Weighted clusters for a compass–Γ-type model on a four-coordinated tetragonal net, K = (1, 1), Γ = 0.5

Spins 1/2 with Pauli matrices σ = (X, Y, Z) sit on an infinite four-coordinated tetragonal net. Its 3D cell has four sites (A1 to A4), and A3(0,1,0) is A3 shifted by (0,1,0) cells. Each cell's eight bonds form two symmetry classes:
class 1, K₁ = 1: x-bonds A1–A3, A2–A4; y-bonds A1–A3(0,1,0), A2–A4(−1,0,0) (making chains)
class 2, K₂ = 1: z-bonds A1–A2, A1–A4(−1,0,−1), A2–A3(0,1,1), A3–A4 (making chains)
H = Σ K σᵞᵢσᵞⱼ + Γ Σ (σᵅᵢσᵝⱼ + σᵝᵢσᵅⱼ) counts each bond once, with Γ = 0.5. Here γ is the bond's own axis, and α and β are the other two. Bound the ground-state energy per site, e.

Bounds are rounded outwards (lower ones down, upper ones up). Gaps and percentages come from the printed numbers.

Let k₁, k₂ be the means of ⟨σᵞσᵞ⟩ over each class and g₁, g₂ those of ⟨σᵅσᵝ + σᵝσᵅ⟩ over each class. Then e = k₁ + k₂ + 0.5 g₁ + 0.5 g₂. A symmetry that permutes the bonds' axes permutes X, Y and Z with them, by a rotation that includes time reversal if the permutation is odd. One bond is diagonal in Bell states, with levels −1, −1, 0, 2. Term by term, e ≥ −2 × 1 = −2.0000.

Any state bounds e from above. These repeat a unit along the given cell vectors, perhaps with commuting or disjoint gates on top, so that interval arithmetic can evaluate them on the infinite lattice.
optimized unit | repeated by | e ≤
eight unentangled spins | (1,1,2) (1,0,0) (0,1,0) | −1.3535
eight spins with 16 commuting gates exp(−iθSᶻSᶻ), one a bond, in local axes | (1,1,2) (1,0,0) (0,1,0) | −1.3799
one 16-site cluster | (1,1,2) (1,0,0) (0,2,0) | −1.3715
one 16-site cluster joined by four 4-site gates | (1,2,2) (1,0,2) (1,0,0) | −1.3822

For Anderson's cluster bound, spread one cell's total couplings, 4 for k₁, 4 for k₂, 2 for g₁ and 2 for g₂, over the matching terms in a cluster, to make an operator W. Averaged over its symmetry copies, ⟨W⟩ = 4e in the ground state, so e ≥ λ/4 for its lowest eigenvalue λ. The weights can be tuned, and other terms added with weights that cancel over equivalent places, since neither changes that average. These are four of 28 clusters tried with tuned weights, each the best trade-off of bound and simplicity in its size range, except III, picked as a weaker contrast:
I, a class-1 bond with four of its six neighbours: A1, A3, A2, A4, A1(0,−1,0), A3(0,1,0)
II, a class-2 bond with four of its six neighbours and two further sites: A1, A2, A3, A4, A3(0,1,0), A4(−1,0,0), A1(0,0,1), A2(0,0,−1)
III, an octagon: A1, A2, A4(−1,0,0), A3(−1,0,0), A2(−1,−1,−1), A1(−1,−1,−1), A3(−1,0,−1), A4(−1,0,−1)
IV, a class-1 bond with its six neighbours and two further sites: A1, A3, A2, A4, A2(0,−1,−1), A4(−1,0,−1), A1(0,−1,0), A3(0,1,0), A2(0,0,−1), A4(−1,−1,−1)

The table has certified lower bounds on e, with the number of free weights in brackets. The gap is from a row's best bound to the best trial state's energy, relative to that energy's magnitude, 1.3822.
cluster | sites | bonds by class | equal weights | tuned weights | added pair terms | gap | seconds
I | 6 | 4+2 | −1.4875 | −1.4520 (4) | −1.4305 (26) | 3.5% | 0.2
II | 8 | 4+4 | −1.5043 | −1.4359 (6) | −1.4165 (57) | 2.5% | 3
III | 8 | 2+6 | −1.6211 | −1.5734 (2) | −1.5247 (13) | 10% | 0.3
IV | 10 | 6+6 | −1.4318 | −1.4157 (10) | not run | 2.4% | 1
On IV, tuned weights close 32% of the gap from −1.4318. The 6 sites of I beat the 8 of III by 0.0942.

Number the sites of IV from 1 to 10. Each row's terms share its weight evenly.
for | terms | equal weight | mean in a ground state of that W | tuned weight
k₁ | 1–2 | 2/3 | −0.311 | 1.28
k₁ | 1–8, 2–7 | 4/3 | −0.435 | 1.49
k₁ | 3–4 | 2/3 | −0.573 | 0.62
k₁ | 5–10, 6–9 | 4/3 | −0.549 | 0.61
k₂ | 1–3, 2–4 | 4/3 | −0.501 | 1.82
k₂ | 1–6, 2–5 | 4/3 | −0.536 | 1.5
k₂ | 7–10, 8–9 | 4/3 | −0.568 | 0.68
g₁ | 1–2 | 1/3 | −0.574 | 0.56
g₁ | 1–8, 2–7 | 2/3 | −0.476 | 0.74
g₁ | 3–4 | 1/3 | −0.357 | 0.37
g₁ | 5–10, 6–9 | 2/3 | −0.377 | 0.33
g₂ | 1–3, 2–4 | 2/3 | −0.437 | 0.88
g₂ | 1–6, 2–5 | 2/3 | −0.396 | 0.88
g₂ | 7–10, 8–9 | 2/3 | −0.374 | 0.24
Equal weights let k₁ be −0.573 on 3–4 but −0.311 on the equivalent 1–2. Tuning gives these two terms the weights 0.62 and 1.3, and both means become −0.394 in a mixture of the tuned W's lowest states. With these rounded weights, interval Cholesky factorization proves W ≥ −5.6628, so e ≥ −1.4157.

So −1.4157 ≤ e ≤ −1.3822, which is 0.0287 to 0.0622 below the unentangled state's −1.3535. Diagonalizing 16 sites with periods (1,1,2) (1,1,0) (1,−1,0) gives an uncertified −1.3873.
uncertified mean | optimum of cluster IV | best trial state | difference × coefficient in e
k₁ | −0.3934 | −0.3162 | 0.0772
k₂ | −0.5599 | −0.5326 | 0.0273
g₁ | −0.5241 | −0.6209 | −0.0484
g₂ | −0.4007 | −0.4458 | −0.0226
The last column adds up to 0.0335, which is cluster IV's gap.

Retuning cluster II, without added terms, at other values of Γ gives these bounds, beside its uncertified means:
Γ | e ≥ | k₁ | k₂ | g₁ | g₂
−0.1 | −1.2254 | −0.42 | −0.79 | 0.14 | 0.07
0.1 | −1.2254 | −0.42 | −0.79 | −0.14 | −0.07
0.3 | −1.2999 | −0.42 | −0.72 | −0.32 | −0.20
0.7 | −1.6319 | −0.39 | −0.47 | −0.59 | −0.51
0.9 | −1.8698 | −0.35 | −0.38 | −0.65 | −0.62
1.3 | −2.4233 | −0.29 | −0.21 | −0.69 | −0.79
Used as a trial state at another Γ, the original ground state has energy e + (g₁ + g₂)(Γ − 0.5), which can't be below that row's bound. Since e ≤ −1.3822, Γ = 0.9 gives g₁ + g₂ ≥ (−1.8698 + 1.3822)/0.4 ≥ −1.219 and Γ = 0.3 gives g₁ + g₂ ≤ (−1.2999 + 1.3822)/(−0.2) ≤ −0.411.